Random springs in a harmonic square lattice with diagonals: the zero-point energy

Atoms of mass 1 on the infinite square lattice with diagonals (both diagonals of every square are bonds) have one displacement x each. A site has 4 side bonds and 4 diagonal bonds. A bond costs ½K(x_i − x_j)², with K = 1 (side) and 1 (diagonal). Independently, with probability 1/3, each side bond has its stiffness multiplied by 1/9.
Bound the quantum ground-state energy per atom, e, with ħ = 1.

Bounds and ranges, including those in percent, are rounded outwards (lower ends down, upper ends up). Gaps and other percentages come from the printed bounds.

Let ξ = 1 or 1/9 be the factor on a side bond's stiffness, so that ξ_k = ⟨ξᵏ⟩ = 19/27, 163/243, 1459/2187, 13123/19683. With D the force-constant matrix in mass-weighted coordinates, e = ½ tr √D per atom. This is 1.37928 to 1.37931 if every ξ = 1, and 1.01951 to 1.01954 if every ξ = 1/9. It is jointly concave in the ξ's and, as a trace norm, jointly convex in their square roots. By Jensen's inequality, the uniform crystal with ξ = 19/27 gives e ≤ 1.2735, and that with ξ = 49/81 = ⟨√ξ⟩² gives e ≥ 1.2358. Raising one ξ lowers D^(−1/2), and with it the slope of e in any other, so e is also concave in the probability. Two pure domains thus give e ≥ 2/3 × 1.37928 + 1/3 × 1.01951 ≥ 1.2593.

At most μ₀ = 1 mode per atom can have ω > 0. The moments μ_k = tr Dᵏ per atom are sums over closed walks on the springs. Staying on one has the weight K(1/m_i + 1/m_j), and stepping to another at the same atom ±K/m. Using one side bond j times brings a factor ξ_j:
μ₁ = 4 + 4ξ₁ = 184/27
μ₂ = 20 + 32ξ₁ + 8ξ₂ + 12ξ₁² = 4360/81
μ₃ = 112 + 240ξ₁ + 96ξ₂ + 120ξ₁² + 16ξ₃ + 72ξ₁ξ₂ + 24ξ₁³ = 3003176/6561
μ₄ = 676 + 1792ξ₁ + 896ξ₂ + 1168ξ₁² + 256ξ₃ + 1024ξ₁ξ₂ + 128ξ₁³ + 32ξ₄ + 192ξ₁ξ₃ + 108ξ₂² + 312ξ₁²ξ₂ + 32ξ₁⁴ ≈ 4086.748

Now 2e sums ω over the modes, and μ_k sums ω²ᵏ. By Hölder's inequality, e ≤ ½√(μ₀μ₁) ≤ 1.3053 and e ≥ ½√(μ₁³/μ₂) ≥ 1.2124. Polynomials that are nonnegative for ω ≥ 0 and have no odd power beyond ω, summed over the modes, do better:
(ω − 2)²(ω − 3)²(ω² + 10ω + 31) = ω⁶ − 32ω⁴ + 583ω² − 1500ω + 1116 ≥ 0, so 3000e ≤ 1116μ₀ + 583μ₁ − 32μ₂ + μ₃, or e ≤ 1.2748.
ω(ω − 2)²(ω − 3)²(31ω³ + 310ω² + 1111ω + 1500) = 31ω⁸ − 842ω⁶ + 8623ω⁴ − 50004ω² + 54000ω ≥ 0, so 108000e ≥ 50004μ₁ − 8623μ₂ + 842μ₃ − 31μ₄, or e ≥ 1.2531.

Such polynomials with n double roots need the moments up to μ_2n, and the best roots are Gauss nodes. The moments are exact, from an expansion in the fluctuations of ξ with the listed number of terms.
n | μ_2n/μ_(2n−1) | terms | e ≥ | e ≤ | gap/upper bound | seconds from n − 1 to n
2 | 8.93 | 155 | 1.2559 | 1.2746 | 1.5% | 0.003
3 | 9.50 | 1283 | 1.2636 | 1.2705 | 0.54% | 0.009
4 | 9.88 | 10072 | 1.2661 | 1.2694 | 0.26% | 0.05
5 | 10.1 | 76332 | 1.26719 | 1.26895 | 0.14% | 0.4
6 | 10.3 | 566988 | 1.26769 | 1.26876 | 0.084% | 5
In all, 1.26769 ≤ e ≤ 1.26876.

The random mixture lies 0.65% to 0.75% above two pure domains. At other probabilities, with n = 5:
probability | μ₁ | μ₂ | e ≥ | e ≤ | excess over domains
0.1 | 344/45 | 66.327 | 1.34558 | 1.34726 | 0.1% to 0.3%
0.25 | 64/9 | 4712/81 | 1.29562 | 1.29735 | 0.4% to 0.7%
0.5 | 56/9 | 3688/81 | 1.20879 | 1.21057 | 0.7% to 1.0%
0.75 | 16/3 | 920/27 | 1.11679 | 1.11857 | 0.6% to 0.9%
0.9 | 4.8 | 6248/225 | 1.05864 | 1.06033 | 0.2% to 0.5%